Two-dimensional He in a trap: a lower bound from the local energy, built term by term

Electrons 1 and 2 move in the xy plane around a fixed nucleus of charge 2. Their distances from it are a and b, and from each other u, and ∇ acts on the coordinates of both. A harmonic trap of frequency 8 pulls both towards the nucleus. E is the ground-state energy. In atomic units
  H = −∇²/2 + V, with V = −2/a − 2/b + 1/u + 32a² + 32b².
A large variational calculation gives E ≈ −6.3606 (computed). The task is to prove a lower bound without a basis set.

The configurations are |a − b| ≤ u ≤ a + b. The cosines of the triangle's angles at 1, 2 and the nucleus are c₁ = (a² + u² − b²)/(2au), c₂ = (b² + u² − a²)/(2bu) and c = (a² + b² − u²)/(2ab). The lowest state is unique and has no nodes, so it is a function of a, b and u that is symmetric in a and b. With Δ = ∇²,
  |∇a|² = 1, |∇b|² = 1, |∇u|² = 2, ∇a·∇b = 0, ∇a·∇u = c₁, ∇b·∇u = c₂, Δa = 1/a, Δb = 1/b, Δu = 2/u.

The local energy of φ = exp(−S) is
  W = Hφ/φ = V + ΔS/2 − |∇S|²/2.
For any state ψ of this form, integration by parts gives ⟨ψ|H − W|ψ⟩ = ∫|∇ψ − ψ∇φ/φ|²/2 ≥ 0, so E ≥ inf W (Barta's inequality). Here S must be finite inside the region. It may have cusps, but no kink across a surface, which would add a delta function to W. W is concave in the coefficients of S, so optimizing them is a convex problem with one constraint for each configuration, and only a few constraints are active. Adding a multiple of f to S changes W at the rate Δf/2 − ∇S·∇f. It can raise the best bound by at most its coefficient times the sum of these rates, weighted by the active constraints' Lagrange multipliers. Limits are for ε → 0⁺. Where W diverges, the constraint is that its leading coefficient is not negative, and the rates are those of that coefficient. The rates use the printed coefficients. Multipliers and optimized values are only computed. The multipliers add up to 1, apart from those where W diverges, and negligible ones are left out. “Proved” means that W ≥ the bound, with its denominators cleared, was verified rigorously for all configurations by Bernstein subdivision. Proved bounds are rounded down, and the gaps and their percentages come from the bounds and E as printed.

Start with S = α(a + b) + βu + γ(a² + b²), for which
  W = (α − 4)/(2a) + (α − 4)/(2b) + (β + 1)/u + 4γ − β² + 32a² + 32b² − (α + 2γa)²/2 − (α + 2γb)²/2 − βc₁(α + 2γa) − βc₂(α + 2γb).
With γ = 1.4, β = −0.26 and α = 4, E ≥ −8.8 is proved, which leaves a gap of 2.4 to the computed E.
At the optimum, the active constraints are:
  (1) a = 0.34, b = 0.05, u = 0.29 (in line on the same side of the nucleus): multiplier 0.57
  (2) a = 0.25, b = 0.25, u = 0.39 (103° apart as seen from the nucleus): multiplier 0.43
  (3) a = 1 + ε, b = ε, u = 1 (electron 2 at the nucleus, in line on the same side of the nucleus): εW → α/2 − 2, multiplier 1.5
Constraint (1) lies on a = b + ℓ, u = ℓ for some ℓ, where
  W = (α − 4)/(2b) + (β + 1)/ℓ + 32(b + ℓ)² + 4γ + 32b² + (α − 4)/(2(b + ℓ)) − (α + β + 2γ(b + ℓ))²/2 − (α − β + 2γb)²/2.

Each new term comes from a scan of simple ones, with constants sized from the variational wave function. Every candidate in turn is added, with all the coefficients roughly optimized, and one is picked by how much of the gap it closes, with a penalty for a long Δf. The other candidates shown are sampled afterwards, favouring those that gain, but leaving out any that beat it or nearly tie. Pairs of the candidates shown are tried too, though some may be skipped. A pair is kept only if it looks clearly better than those tried that include the term picked and have no tiny coefficient. The search also tries dropping a term that it added earlier, or changing any constant in it. These tries are reported only when they are adopted.

Round 1. About 120 candidates are tried for a term δf, including these:
  f = ln(2 + a + u) + ln(2 + b + u), Δf = 1/(a(2 + a + u)) + 2/(u(2 + a + u)) − (3 + 2c₁)/(2 + a + u)² + 1/(b(2 + b + u)) + 2/(u(2 + b + u)) − (3 + 2c₂)/(2 + b + u)².
  f = (a − u)²/(2 + a + u)³ + (b − u)²/(2 + b + u)³.
  f = ln(0.5 + a² + b²), Δf = 8/(0.5 + a² + b²) − 4a²/(0.5 + a² + b²)² − 4b²/(0.5 + a² + b²)².
  f = ln(0.05 + a² + b²), Δf = 8/(0.05 + a² + b²) − 4a²/(0.05 + a² + b²)² − 4b²/(0.05 + a² + b²)².
With all the coefficients optimized again:
  f | rates at (1), (2), (3) | weighted sum | best δ | bound
  ln(2 + a + u) + ln(2 + b + u) | 3.3, −5.8, 0.17 | −0.36 | −0.47 | −8.71
  (a − u)²/(2 + a + u)³ + (b − u)²/(2 + b + u)³ | 0.23, 0.093, −0.056 | 0.087 | no gain (meaning under about 1% of what is left to gain)
  ln(0.5 + a² + b²) | −0.021, −1.4, 0 | −0.61 | −1.0 | −8.18
  ln(0.05 + a² + b²) | −6.2, −11, 0 | −8.3 | −0.11 | −7.91
Keep ln(0.05 + a² + b²), so that S = α(a + b) + βu + γ(a² + b²) + δ ln(0.05 + a² + b²).
With δ = −0.11, γ = 1.9, β = −0.27 and α = 4.01, E ≥ −7.93 is proved, which leaves a gap of 1.6.
At the optimum, the active constraints are:
  (1) a = 0.32, b = 0.32, u = 0.405 (79° apart as seen from the nucleus): multiplier 0.34
  (2) a = 0.375, b = 0.081, u = 0.294 (in line on the same side of the nucleus): multiplier 0.32
  (3) a = 0.095, b = 0.095, u = 0.19 (in line on opposite sides of the nucleus): multiplier 0.22
  (4) a = 0.226, b = 0.022, u = 0.204 (in line on the same side of the nucleus): multiplier 0.12
Constraint (1) lies on a = b, where
  W = −β²(4b² − u²)/(4b²) + (α − 4)/b + (β + 1)/u + 4γ + 64b² + 4δ/(0.05 + 2b²) − 4δb²/(0.05 + 2b²)² − (α + 0.5βu/b + 2γb + 2δb/(0.05 + 2b²))².

Round 2. About 120 candidates are tried for a term ηf, including these:
  f = ab/(0.3 + a + b + u), Δf = a/(b(0.3 + a + b + u)) + b/(a(0.3 + a + b + u)) − a(3 + 2c₂)/(0.3 + a + b + u)² − 2ab/(u(0.3 + a + b + u)²) − b(3 + 2c₁)/(0.3 + a + b + u)² + 4ab(2 + c₁ + c₂)/(0.3 + a + b + u)³.
  f = ln(0.1 + u), Δf = 2/(u(0.1 + u)) − 2/(0.1 + u)².
  f = (a − b)²/(0.3 + u), Δf = 2(a − b)/(a(0.3 + u)) − 2(a − b)/(b(0.3 + u)) + 4/(0.3 + u) − 2(a − b)²/(u(0.3 + u)²) + 4(a − b)(c₂ − c₁)/(0.3 + u)² + 4(a − b)²/(0.3 + u)³.
  f = ln(1 + u), Δf = 2/(u(1 + u)) − 2/(1 + u)².
  f = (a − b)²/(0.1 + u), Δf = 2(a − b)/(a(0.1 + u)) − 2(a − b)/(b(0.1 + u)) + 4/(0.1 + u) − 2(a − b)²/(u(0.1 + u)²) + 4(a − b)(c₂ − c₁)/(0.1 + u)² + 4(a − b)²/(0.1 + u)³.
  f = ln(0.1 + a) + ln(0.1 + b), Δf = 1/(a(0.1 + a)) − 1/(0.1 + a)² + 1/(b(0.1 + b)) − 1/(0.1 + b)².
With all the coefficients optimized again:
  f | rates at (1), (2), (3), (4) | weighted sum | best η | bound
  ab/(0.3 + a + b + u) | −1.3, 0.25, −0.19, 5.3 | 0.23 | no gain
  ln(0.1 + u) | −10, 1.6, −20, 6.0 | −6.6 | −0.077 | −7.60
  (a − b)²/(0.3 + u) | 2.8, −5.0, 4.1, −16 | −1.7 | −0.020 | −7.88
  ln(1 + u) | −2.8, 1.8, −2.7, 3.6 | −0.54 | −0.48 | −7.73
  (a − b)²/(0.1 + u) | 4.0, −9.0, 6.9, −29 | −3.5 | −0.018 | −7.87
  ln(0.1 + a) + ln(0.1 + b) | −21.0, −15.4, −11.2, 107 | −1.7 | no gain
Keep ln(0.1 + u), so that S = α(a + b) + βu + γ(a² + b²) + δ ln(0.05 + a² + b²) + η ln(0.1 + u).
With η = −0.07, δ = −0.14, γ = 1.8, β = −0.16 and α = 4.1, E ≥ −7.66 is proved, which leaves a gap of 1.3.
At the optimum, the active constraints are:
  (1) a = 0.31, b = 0.31, u = 0.54 (121° apart as seen from the nucleus): multiplier 0.56
  (2) a = 0.175, b = 0.036, u = 0.139 (in line on the same side of the nucleus): multiplier 0.41
  (3) a = 0.36, b = 0.09, u = 0.27 (in line on the same side of the nucleus): multiplier 0.03

Round 3. About 120 candidates are tried for a term ζf, including these:
  f = (b − u)/(0.1 + a) + (a − u)/(0.1 + b), Δf = 1/(b(0.1 + a)) − 2/(u(0.1 + a)) − (b − u)/(a(0.1 + a)²) + 2c₁/(0.1 + a)² + 2(b − u)/(0.1 + a)³ + 1/(a(0.1 + b)) − 2/(u(0.1 + b)) − (a − u)/(b(0.1 + b)²) + 2c₂/(0.1 + b)² + 2(a − u)/(0.1 + b)³.
  f = au + bu, Δf = 2a/u + u/a + 2b/u + u/b + 2c₁ + 2c₂.
  f = a²/(0.5 + a) + b²/(0.5 + b), Δf = 4/(0.5 + a) − 5a/(0.5 + a)² + 2a²/(0.5 + a)³ + 4/(0.5 + b) − 5b/(0.5 + b)² + 2b²/(0.5 + b)³.
  f = a²/(0.1 + a) + b²/(0.1 + b), Δf = 4/(0.1 + a) − 5a/(0.1 + a)² + 2a²/(0.1 + a)³ + 4/(0.1 + b) − 5b/(0.1 + b)² + 2b²/(0.1 + b)³.
  f = (a − b)²/(0.1 + u)², Δf = 2(a − b)/(a(0.1 + u)²) − 2(a − b)/(b(0.1 + u)²) + 4/(0.1 + u)² − 4(a − b)²/(u(0.1 + u)³) + 8(a − b)(c₂ − c₁)/(0.1 + u)³ + 12(a − b)²/(0.1 + u)⁴.
With all the coefficients optimized again:
  f | rates at (1), (2), (3) | weighted sum | best ζ | bound
  (b − u)/(0.1 + a) + (a − u)/(0.1 + b) | 10, −110, −60 | −41 | −0.0054 | −7.39
  au + bu | −5.3, 2.9, 1.1 | −1.7 | no gain
  a²/(0.5 + a) + b²/(0.5 + b) | −2.8, 3.3, −0.20 | −0.22 | −0.67 | −7.51
  a²/(0.1 + a) + b²/(0.1 + b) | −5.37, 8.03, −0.750 | 0.26 | 0.12 | −7.58
  (a − b)²/(0.1 + u)² | 4.9, −83, −32 | −32 | −0.016 | −7.23
Keep (a − b)²/(0.1 + u)², so that S = α(a + b) + βu + γ(a² + b²) + δ ln(0.05 + a² + b²) + η ln(0.1 + u) + ζ(a − b)²/(0.1 + u)².
With ζ = −0.016, η = −0.08, δ = −0.11, γ = 1.78, β = −0.185 and α = 4, E ≥ −7.25 is proved, which leaves a gap of 0.89.
At the optimum, the active constraints are:
  (1) a = 0.3, b = 0.3, u = 0.42 (89° apart as seen from the nucleus): multiplier 0.45
  (2) a = 0.363, b = 0.087, u = 0.276 (in line on the same side of the nucleus): multiplier 0.3
  (3) a = 0.09, b = 0.09, u = 0.18 (in line on opposite sides of the nucleus): multiplier 0.25
  (4) a = ε + ε², b = ε², u = ε (both at the nucleus, in line on the same side of the nucleus): ε²W → α/2 − 2, multiplier 3.1
  (5) a = 2ε, b = ε, u = ε (both at the nucleus, in line on the same side of the nucleus): εW → 3α/4 + β + 10η − 2, multiplier 0.84
Constraint (3) lies on a = 0.5u, b = 0.5u, where
  W = (2α + β − 7)/u + 4γ + 16u² + η/(u(0.1 + u)) + (2ζ − η)/(0.1 + u)² + 4δ/(0.05 + 0.5u²) − δu²/(0.05 + 0.5u²)² − (α + β + γu + η/(0.1 + u) + δu/(0.05 + 0.5u²))².

Round 4. About 110 candidates are tried for a term κf, including these:
  f = ab/(a + b), Δf = a/(b(a + b)) + b/(a(a + b)) − 3a/(a + b)² − 3b/(a + b)² + 4ab/(a + b)³.
  f = ln(0.5 + a² + b²).
  f = ln(1 + a² + b² + u²), Δf = 4(4 + 3a² + 3b²)/(1 + a² + b² + u²)².
  f = u/(1 + a + b), Δf = 2/(u(1 + a + b)) − 2(c₁ + c₂)/(1 + a + b)² − u/(a(1 + a + b)²) − u/(b(1 + a + b)²) + 4u/(1 + a + b)³.
  f = (a − u)²/(2 + a + u)³ + (b − u)²/(2 + b + u)³.
  f = ln(0.2 + a²) + ln(0.2 + b²), Δf = 4/(0.2 + a²) − 4a²/(0.2 + a²)² + 4/(0.2 + b²) − 4b²/(0.2 + b²)².
  f = u²/(1 + u), Δf = 8/(1 + u) − 10u/(1 + u)² + 4u²/(1 + u)³.
With all the coefficients optimized again:
  f | rates at (1), (2), (3), (4), (5) | weighted sum | best κ | bound
  ab/(a + b) | −2.27, −0.913, −1.78, 0.5, 0.0648 | −0.14 | no gain
  ln(0.5 + a² + b²) | −2.9, −0.74, 5.2, 0, 0 | −0.23 | −0.66 | −7.10
  ln(1 + a² + b² + u²) | −2.8, 2.7, 3.7, 0, 0 | 0.48 | 0.13 | −7.19
  u/(1 + a + b) | −1.7, 3.1, −3.0, 0, 1 | 0.26 | no gain
  (a − u)²/(2 + a + u)³ + (b − u)²/(2 + b + u)³ | 0.13, 0.41, 0.028, 0, 0 | 0.19 | no gain
  ln(0.2 + a²) + ln(0.2 + b²) | −9.3, −0.71, 12, 0, 0 | −1.4 | −0.12 | −7.12
  u²/(1 + u) | −1.1, 2.4, 0.78, 0, 0 | 0.42 | 0.24 | −7.16
Keep ln(0.5 + a² + b²), so that S = α(a + b) + βu + γ(a² + b²) + δ ln(0.05 + a² + b²) + η ln(0.1 + u) + ζ(a − b)²/(0.1 + u)² + κ ln(0.5 + a² + b²).
With κ = −0.7, ζ = −0.02, η = −0.079, δ = −0.07, γ = 2.74, β = −0.21 and α = 4, E ≥ −7.12 is proved, which leaves a gap of 0.76.
At the optimum, the active constraints are:
  (1) a = 0.13, b = 0.13, u = 0.235 (129° apart as seen from the nucleus): multiplier 0.42
  (2) a = 0.36, b = 0.357, u = 0.418 (71° apart as seen from the nucleus): multiplier 0.34
  (3) a = 0.303, b = 0.068, u = 0.235 (in line on the same side of the nucleus): multiplier 0.24
  (4) a = ε + ε², b = ε², u = ε (both at the nucleus, in line on the same side of the nucleus): ε²W → α/2 − 2, multiplier 4.3
  (5) a = 0.2 + ε, b = 0.2, u = ε (electrons 1 and 2 together): εW → β + 10η + 1, multiplier 0.86

Round 5. About 110 candidates are tried for a term νf, including these:
  f = ab/(0.3 + a + b + u).
  f = abu/(0.3 + a + b + u)³.
  f = ln(2 + a + u) + ln(2 + b + u).
  f = ln(0.3 + u), Δf = 2/(u(0.3 + u)) − 2/(0.3 + u)².
  f = ln(0.1 + (a − b)²), Δf = 2(a − b)/(a(0.1 + (a − b)²)) − 2(a − b)/(b(0.1 + (a − b)²)) + 4/(0.1 + (a − b)²) − 8(a − b)²/(0.1 + (a − b)²)².
  f = ln(1 + a² + b² + u²).
  f = a²/(0.3 + a + b + u) + b²/(0.3 + a + b + u).
With all the coefficients optimized again:
  f | rates at (1), (2), (3), (4), (5) | weighted sum | best ν | bound
  ab/(0.3 + a + b + u) | −0.44, −1.4, 0.55, 0, −0.082 | −0.60 | no gain
  abu/(0.3 + a + b + u)³ | −0.32, −0.25, −0.22, 0, 0.12 | −0.17 | −0.47 | −7.04
  ln(2 + a + u) + ln(2 + b + u) | −2.78, −5.15, 3.59, 0.25, 0.909 | −0.20 | no gain
  ln(0.3 + u) | −7.9, −5.9, 5.3, 0, 3.3 | −1.2 | −0.13 | −6.99
  ln(0.1 + (a − b)²) | 20, 20, −12, 0, 0 | 12 | 0.021 | −6.96
  ln(1 + a² + b² + u²) | 2.3, −3.4, 3.9, 0, 0 | 0.75 | 0.18 | −6.99
  a²/(0.3 + a + b + u) + b²/(0.3 + a + b + u) | 1.6, −1.4, −0.61, 0, −0.16 | −0.088 | no gain
Keep ln(0.1 + (a − b)²), so that S = α(a + b) + βu + γ(a² + b²) + δ ln(0.05 + a² + b²) + η ln(0.1 + u) + ζ(a − b)²/(0.1 + u)² + κ ln(0.5 + a² + b²) + ν ln(0.1 + (a − b)²).
With ν = 0.02, κ = −0.7, ζ = −0.026, η = −0.084, δ = −0.077, γ = 2.75, β = −0.16 and α = 4, E ≥ −6.98 is proved, which leaves a gap of 0.62.
At the optimum, the active constraints are:
  (1) a = 0.314, b = 0.074, u = 0.278 (55° apart as seen from the nucleus): multiplier 0.49
  (2) a = 0.1125, b = 0.1125, u = 0.225 (in line on opposite sides of the nucleus): multiplier 0.27
  (3) a = 0.48, b = 0.28, u = 0.46 (69° apart as seen from the nucleus): multiplier 0.24
  (4) a = ε + ε², b = ε², u = ε (both at the nucleus, in line on the same side of the nucleus): ε²W → α/2 − 2, multiplier 1.7
  (5) a = 2ε, b = ε, u = ε (both at the nucleus, in line on the same side of the nucleus): εW → 3α/4 + β + 10η − 2, multiplier 0.88

Round 6. About 110 candidates are tried for a term τf, including these:
  f = ln(0.05 + a² + u²) + ln(0.05 + b² + u²), Δf = 12/(0.05 + a² + u²) − 4a²/(0.05 + a² + u²)² − 8u²/(0.05 + a² + u²)² − 8auc₁/(0.05 + a² + u²)² + 12/(0.05 + b² + u²) − 4b²/(0.05 + b² + u²)² − 8u²/(0.05 + b² + u²)² − 8buc₂/(0.05 + b² + u²)².
  f = ln(0.5 + a² + u²) + ln(0.5 + b² + u²), Δf = 12/(0.5 + a² + u²) − 4a²/(0.5 + a² + u²)² − 8u²/(0.5 + a² + u²)² − 8auc₁/(0.5 + a² + u²)² + 12/(0.5 + b² + u²) − 4b²/(0.5 + b² + u²)² − 8u²/(0.5 + b² + u²)² − 8buc₂/(0.5 + b² + u²)².
  f = ln(0.3 + u).
  f = ab/(0.3 + a + b + u).
  f = ln(1 + u).
With all the coefficients optimized again:
  f | rates at (1), (2), (3), (4), (5) | weighted sum | best τ | bound
  ln(0.05 + a² + u²) + ln(0.05 + b² + u²) | 6.7, −18, −30, 0, 0 | −8.8 | −0.0061 | −6.92
  ln(0.5 + a² + u²) + ln(0.5 + b² + u²) | 7.3, 4.6, −10, 0, 0 | 2.4 | 0.064 | −6.83
  ln(0.3 + u) | −0.72, −9.1, −5.7, 0, 3.3 | −1.3 | −0.11 | −6.85
  ab/(0.3 + a + b + u) | 0.33, −0.30, −1.4, 0, 0 | −0.26 | no gain
  ln(1 + u) | 0.42, −3.0, −2.5, 0, 1 | −0.32 | −0.29 | −6.87
Keep ln(0.5 + a² + u²) + ln(0.5 + b² + u²), so that S = α(a + b) + βu + γ(a² + b²) + δ ln(0.05 + a² + b²) + η ln(0.1 + u) + ζ(a − b)²/(0.1 + u)² + κ ln(0.5 + a² + b²) + ν ln(0.1 + (a − b)²) + τ(ln(0.5 + a² + u²) + ln(0.5 + b² + u²)).
With τ = 0.064, ν = 0.02, κ = −0.8, ζ = −0.026, η = −0.066, δ = −0.075, γ = 2.78, β = −0.33 and α = 4, E ≥ −6.85 is proved, which leaves a gap of 0.49.

In all, S = 4(a + b) − 0.33u + 2.78(a² + b²) − 0.075 ln(0.05 + a² + b²) − 0.066 ln(0.1 + u) − 0.026(a − b)²/(0.1 + u)² − 0.8 ln(0.5 + a² + b²) + 0.02 ln(0.1 + (a − b)²) + 0.064(ln(0.5 + a² + u²) + ln(0.5 + b² + u²))
gives E ≥ −6.85. The gap is 20% of the first one. Optimized, all the terms give −6.83, and leaving out one that was added earlier would give:
  without ln(0.05 + a² + b²): −7.13
  without ln(0.1 + u): −6.97
  without (a − b)²/(0.1 + u)²: −7.48
  without ln(0.5 + a² + b²): −7.05
  without ln(0.1 + (a − b)²): −7.00